Freezing one spin at a time: a lower bound for a C₁₂H₁₂ dication with one square in the Hubbard model

The neutral parent is C₁₂H₁₂, with the SMILES [CH2]C(=C)C(=C)C=C([CH2])C1=CC=C1. Its 12 carbons, numbered in that order, have one π orbital each, and the 12 bonds are 1–2–3, 4–5, 6–7–8, 9–10–11–12, 2–4, 4–6, 7–9 and 9–12. The Hamiltonian is H = −t Σ hᵢⱼ + U Σ nᵢ↑nᵢ↓, where hᵢⱼ = Σσ (c†ᵢσ cⱼσ + h.c.) hops along a bond. Here t = 1 and U = 2, so energies are in units of t.

We bound E₀, the lowest energy of this finite lattice model with 10 π electrons, from below using only 12×12 matrices.

Bounds are rounded outwards (lower ones down, upper ones up), unless marked “about”. Gaps and percentages come from the printed numbers.

The Hückel levels are ±2.288, ±2, ±1.414, ±0.874 and 0 (four times), so 10 free electrons leave an open shell, with two in the four orbitals at 0. Minimizing the one-body part and the interaction separately gives about −13.15. From above, the best determinant found, which breaks spin symmetry with |n↑ − n↓| up to 0.68, gives −9.450 and a Lanczos vector of spin 0 over 627,264 determinants gives E₀ ≤ −10.033, a correlation energy of 0.583.

Every multiplet has a state with five electrons of each spin. Write H = H↑ + H↓, where H↑ has the up spins' one-body terms and half of the interaction. The down electrons don't move in H↑ (a Falicov–Kimball model), so its minimum is found by freezing them on five atoms, raising those by 1, and filling the lowest five levels. H↓ has the same minimum. There are 792 patterns, in 428 symmetry classes, and all were bounded in interval arithmetic in 0.04 s. These are the lowest eight and the highest two. A bond is cut if just one of its ends holds a frozen electron.

frozen on | equivalent patterns | bonds cut | moving electrons there | energy ≥
{1, 3, 8, 10, 12} | 1 | 7 | 0.79 | −5.5751
{1, 3, 5, 10, 12} | 1 | 7 | 0.80 | −5.5344
{1, 3, 6, 10, 12} | 1 | 8 | 0.85 | −5.5046
{1, 3, 6, 8, 11} | 1 | 7 | 0.82 | −5.4994
{1, 3, 5, 8, 11} | 1 | 6 | 0.82 | −5.4983
{1, 5, 6, 10, 12} | 2 | 8 | 0.84 | −5.4933
{1, 3, 6, 8, 9} | 1 | 8 | 0.84 | −5.4911
{1, 3, 5, 8, 9} | 1 | 7 | 0.84 | −5.4858
{1, 2, 3, 4, 7} | 1 | 5 | not unique | −4.7601
{2, 4, 5, 6, 7} | 1 | 4 | not unique | −4.6706

With {1, 3, 8, 10, 12} frozen, the filled levels are −2.109, −1.767, −1.102, −0.597 and 0, and the next is 0.446. Before rounding, the filled levels add up to the table's first energy, so E₀ ≥ 2×(−5.5751) = −11.1502. That closes 64% of the distance from −13.15 to the upper bound and leaves 192% of the correlation energy.

Nothing yet makes the frozen and the moving electrons share one density, as the two spins do at Sᶻ = 0 in any multiplet. Adding Σ wᵢ(nᵢ↑ − nᵢ↓) to H↑ and subtracting it from H↓ leaves H unchanged, and keeps the halves mirror images. A moving electron now pays wᵢ and a frozen one −wᵢ. The table gives mean densities per spin and atom for the pattern above, each rounded on its own, and tuned values of w, with w₁ = 0.

equivalent atoms | frozen | moving | trial state | w
1, 3 | 1 | 0.16 | 0.29 | 0
2 | 0 | 0.64 | 0.42 | 0.17
4 | 0 | 0.49 | 0.45 | 0.17
5 | 0 | 0.64 | 0.37 | 0.03
6 | 0 | 0.60 | 0.34 | 0.04
7 | 0 | 0.53 | 0.46 | 0.16
8 | 1 | 0.10 | 0.43 | 0
9 | 0 | 0.62 | 0.47 | 0.05
10, 12 | 1 | 0.19 | 0.49 | 0.01
11 | 0 | 0.69 | 0.48 | 0.04

lowest patterns now | bonds cut | filled levels' sum ≥ | Σw over the pattern | energy ≥
{2, 5, 8, 9, 10} | 8 | −5.0000 | 0.26 | −5.2600
{2, 5, 8, 10, 12} | 9 | −5.0377 | 0.22 | −5.2577
{2, 5, 8, 10, 11} | 7 | −5.0074 | 0.25 | −5.2574
{1, 2, 5, 9, 11} | 8 | −4.9673 | 0.29 | −5.2573
{2, 6, 8, 9, 10} | 9 | −4.9869 | 0.27 | −5.2569
{2, 5, 7, 10, 11} | 9 | −4.8449 | 0.41 | −5.2549

So E₀ ≥ 2×(−5.2600) = −10.5200, and the gap shrinks by 56%, to 84% of the correlation energy. For other U and electron numbers N the same steps give:

U | N | a lowest pattern at w = 0 | bonds cut | E₀ ≥ | with tuned w | E₀ ≤ (determinant)
−4 | 10 | {2, 4, 7, 10, 12} | 11 | −27.399 | −27.108 | −25.133
0.5 | 10 | {1, 3, 8, 10, 12} | 7 | −12.563 | −12.364 | −12.187
4 | 10 | {1, 3, 8, 10, 12} | 7 | −9.889 | −8.992 | −6.981
8 | 10 | {1, 3, 5, 8, 11} | 6 | −8.528 | −7.686 | −5.006
16 | 10 | {1, 2, 3, 5, 8} | 3 | −7.746 | −7.106 | −4.386
2 | 8 | {1, 5, 8, 10} | 5 | −11.713 | −10.988 | −10.314
2 | 12 | {2, 5, 6, 8, 9, 11} | 12 | −9.822 | −9.822 | −8.471